Frustrating spins 1 on a cube

All 8 sites have spin s = 1. H = Σ J Sᵢ·Sⱼ over 12 bonds:
J = 2 on 1–2, 2–3, 6–7, 7–8
J = −1 on 1–6, 3–4, 3–8, 4–5, 5–6
J = x on 1–4, 2–7, 5–8
As x rises from 0, bound the first point x* at which the ground state's total spin changes.

Bounds are rounded outwards (lower ones down, upper ones up), and the intercepts and slopes of the states' lines are rounded up. Percentages come from the printed bounds.

Write H = A + xB. For x ≤ 0, Lieb–Mattis applies to the sublattices {1,3,4,5,6,8} and {2,7}, of spins 6×1 = 6 and 2×1 = 2, so S = 4. Let E be the lowest energy with S = 4, and F that of the other 8 sectors. Certified diagonalization (<0.1 s) gives, at x = 0:
S | multiplets | energy ≥ | slope ⟨B⟩ ≤
0 | 91 | −12.640 | −1.569
1 | 232 | −12.936 | −1.369
2 | 280 | −13.658 | −0.657
3 | 238 | −14.750 | 0.443
4 | 154 | −16.119 | 2.375
5 | 76 | −12.482 | 2.556
6 | 28 | −8.369 | 2.250
7 | 7 | −2.873 | 2.869
The one sector left out has energy ≥ 2.999.

Split B into solvable pieces:
  S₁·S₄ ≥ −1×(1 + 1) = −2; likewise S₅·S₈
  S₂·S₇ ≥ −1×(1 + 1) = −2
So B ≥ −2×2 − 2 = −6. By Weyl, F ≥ −14.75 − 6x while E's state at x = 0 gives E ≤ −16.118 + 2.375x, so x* ≥ 1.368/8.375 ≥ 0.163.

E and F are concave, so they lie above their chords and below their states' lines ⟨A⟩ + x⟨B⟩. The spin holds while one of E's lines is under F's chords, and has changed once one of F's lines is under E's chords. A coarse scan first finds the spin changed at x = 1, so start there.
x = 1: E ≥ −14.138 with line −15.483 + 1.346x, and F ≥ −14.939 (S = 2) with line −13.116 − 1.821x.
  −16.118 + 2.375x minus F's chord is −1.368 at 0 and 1.196 at 1, so x* ≥ 1×1.368/2.564 ≥ 0.53.
  −13.116 − 1.821x minus E's chord is 3.003 at 0 and −0.799 at 1, so x* ≤ 1×3.003/3.802 ≤ 0.79.
x = 0.7: E ≥ −14.619 with line −15.895 + 1.824x, and F ≥ −14.593 (S = 3) with line −14.58 − 0.017x.
  [0, 0.7] is safe: at worst, at 0.7, −14.618 < −14.593.
  −15.895 + 1.824x minus F's chord is −0.0252 at 0.7 and 0.868 at 1, so x* ≥ 0.7 + 0.3×0.0252/0.8932 ≥ 0.7084.
  −14.58 − 0.017x minus E's chord is 0.0271 at 0.7 and −0.459 at 1, so x* ≤ 0.7 + 0.3×0.0271/0.4861 ≤ 0.7168.
x = 0.72: E ≥ −14.5823 with line −15.8772 + 1.7987x, and F ≥ −14.5933 (S = 3) with line −14.569 − 0.0335x.
  −15.8772 + 1.7987x minus F's chord is −0.02511 at 0.7 and 0.011164 at 0.72, so x* ≥ 0.7 + 0.02×0.02511/0.036274 ≥ 0.7138.
  −14.569 − 0.0335x minus E's chord is 0.02655 at 0.7 and −0.01082 at 0.72, so x* ≤ 0.7 + 0.02×0.02655/0.03737 ≤ 0.7143.

So 0.7138 ≤ x* ≤ 0.7143. The width is 0.070% of the lower end, and Weyl's bound reached 23% of that end. To first order in x, S = 3 would cross at (−14.75 + 16.119)/(2.375 − 0.443) ≈ 0.709. Classical spins start to cant near 0.667. Further diagonalization finds a ground state with S = 3 at x = 0.716; S = 2 at x = 1; S = 0 at x = 1.5, 2, 3, 5 and 10.